Self-gravitating matter in 2D: 6 spin-polarized fermions

In the 2D continuum, with ħ = G = m = 1, 6 spin-polarized fermions have H = Σ pᵢ²/2 − Σ 1/rᵢⱼ, with 15 pairs. Bound the lowest energy E at zero total momentum.

Final and intermediate bounds are rounded outwards (lower ones down, upper ones up). Gaps come from the printed bounds.

1. Pairs. Since Σ pᵢ² = Σ (pᵢ − pⱼ)²/6, H is 1/3 of a sum over pairs of −∇² − 3/r, whose lowest even and odd levels are −9 and −1. Ignoring the Pauli principle, E ≥ −5·9 = −45.
But all pairs are odd in space, and E ≥ −(1/3)(15) = −5.

2. Each particle as a nucleus. Following Lévy-Leblond, H = Σᵢ Σⱼ (pⱼ²/10 − 1/(2rᵢⱼ)) over j ≠ i. For each i the other 5 are independent fermions with levels −5/(8n²), where n = 1/2, 3/2, 5/2, … has 1, 3, 5, … orbitals.
For six choices of i they fill the shells as 1, 3, 1, and Σ 1/n² = 1/(1/4) + 3/(9/4) + 1/(25/4) = 412/75.
So E ≥ −(5/8)·(6·(412/75)) = −20.6.

3. A determinant. Fill the unit oscillator's orbitals, labelled by right and left circular quanta: (0,0) (1,0) (0,1) (2,0) (1,1) (0,2) for all spins parallel. The pair distribution follows from the form factors ⟨a|e^(ik·r)|b⟩, quoted without e^(−x/2), where x = k²/2. Each mode contributes the Laguerre polynomial Lₙ(y) on the diagonal, and the squared modulus (m!/n!)y^(n−m)[Lₘ^(n−m)(y)]² between m < n quanta, with y = x/2.
The diagonal form factors sum to 6 − 4x + x²/2, whose square is 36 − 48x + 22x² − 4x³ + x⁴/4.
Exchange removes the sum of all squared moduli, 6 + 4x² − x³ + x⁴/4.
Halving the rest, Σ⟨e^(ik·rᵢⱼ)⟩ = (15 − 24x + 9x² − 3x³/2)e^(−x). By Fourier transformation, xʲe^(−x) adds to ⟨rˢ⟩ the Gaussian's value times (−s/2)(1 − s/2)…(j − 1 − s/2).
In Σ⟨1/rᵢⱼ⟩ the powers of x count as 1, 1/2, 3/4, 15/8 times √(π/2), which gives (15 − 12 + 27/4 − 45/16)·√(π/2) ≥ 8.6948.
No particle can lose a quantum, so the centre of mass is in its ground state, and the relative motion has the oscillator energy 8 + 5 = 13, half of it kinetic.
The best dilation gives E ≤ −8.6948²/26 ≤ −2.907. Jensen's inequality with Σ⟨rᵢⱼ²⟩ = 78 would have given only −15³/(78·26) ≤ −1.664.

Result: −5 ≤ E ≤ −2.907. Relative to the trial state's total binding, 2.907, the gaps are 1448% (pairs), 72.0% (even and odd pairs) and 609% (Lévy-Leblond). As bosons in one Gaussian, the 6 would reach −(15·√(π/2))²/10 ≤ −35.342, so the Pauli principle costs at least 30.342.

Second case. With ħ = G = m = 1, 6 fermions (5 up, 1 down) have H = Σ pᵢ²/2 − Σ 1/rᵢⱼ, with 15 pairs.

1. Pairs. Since Σ pᵢ² = Σ (pᵢ − pⱼ)²/6, H is 1/3 of a sum over pairs of −∇² − 3/r, whose lowest even and odd levels are −9 and −1. Ignoring the Pauli principle, E ≥ −5·9 = −45.
The swaps of internal states sum to at least the total content (column − row) of the Young diagram with rows 5, 1, which is 10 − 1 = 9. So on average at least 12 pairs are odd in space, and E ≥ −(1/3)(3·9 + 12) = −13.

2. Each particle as a nucleus. Following Lévy-Leblond, H = Σᵢ Σⱼ (pⱼ²/10 − 1/(2rᵢⱼ)) over j ≠ i. For each i the other 5 are independent fermions with levels −5/(8n²), where n = 1/2, 3/2, 5/2, … has 1, 3, 5, … orbitals.
For five choices of i they fill the shells as 2, 3, and Σ 1/n² = 2/(1/4) + 3/(9/4) = 28/3.
For one choice of i they fill the shells as 1, 3, 1, and Σ 1/n² = 1/(1/4) + 3/(9/4) + 1/(25/4) = 412/75.
So E ≥ −(5/8)·(5·(28/3) + 412/75) = −32.6.

3. A determinant. Fill the unit oscillator's orbitals, labelled by right and left circular quanta: (0,0) (1,0) (0,1) (2,0) (1,1) for spin up; (0,0) for spin down. The squared form factors between different orbitals are x/2 for (0,0)(1,0), (0,0)(0,1); x²/8 for (0,0)(2,0); x²/4 for (0,0)(1,1), (1,0)(0,1); x − x²/2 + x³/16 for (1,0)(2,0); x/2 − x²/2 + x³/8 for (1,0)(1,1), (0,1)(1,1); x³/16 for (0,1)(2,0); x²/2 − x³/4 + x⁴/32 for (2,0)(1,1).
The diagonal form factors sum to 6 − 3x + 3x²/8, whose square is 36 − 36x + 27x²/2 − 9x³/4 + 9x⁴/64.
Exchange removes the sum of all squared moduli, 5 + 5x²/2 − x³/2 + 9x⁴/64 (spin up) and 1 (spin down).
Halving the rest, Σ⟨e^(ik·rᵢⱼ)⟩ = (15 − 18x + 11x²/2 − 7x³/8)e^(−x).
In Σ⟨1/rᵢⱼ⟩ the powers of x count as 1, 1/2, 3/4, 15/8 times √(π/2), which gives (15 − 9 + 33/8 − 105/64)·√(π/2) ≥ 10.633.
No particle can lose a quantum, so the centre of mass is in its ground state, and the relative motion has the oscillator energy 6 + 5 = 11, half of it kinetic.
The best dilation gives E ≤ −10.633²/22 ≤ −5.139. Jensen's inequality with Σ⟨rᵢⱼ²⟩ = 66 would have given only −15³/(66·22) ≤ −2.324.

Result: −13 ≤ E ≤ −5.139. Relative to the trial state's total binding, 5.139, the gaps are 776% (pairs), 153% (even and odd pairs) and 534% (Lévy-Leblond). As bosons in one Gaussian, the 6 would reach −(15·√(π/2))²/10 ≤ −35.342, so the Pauli principle costs at least 22.342.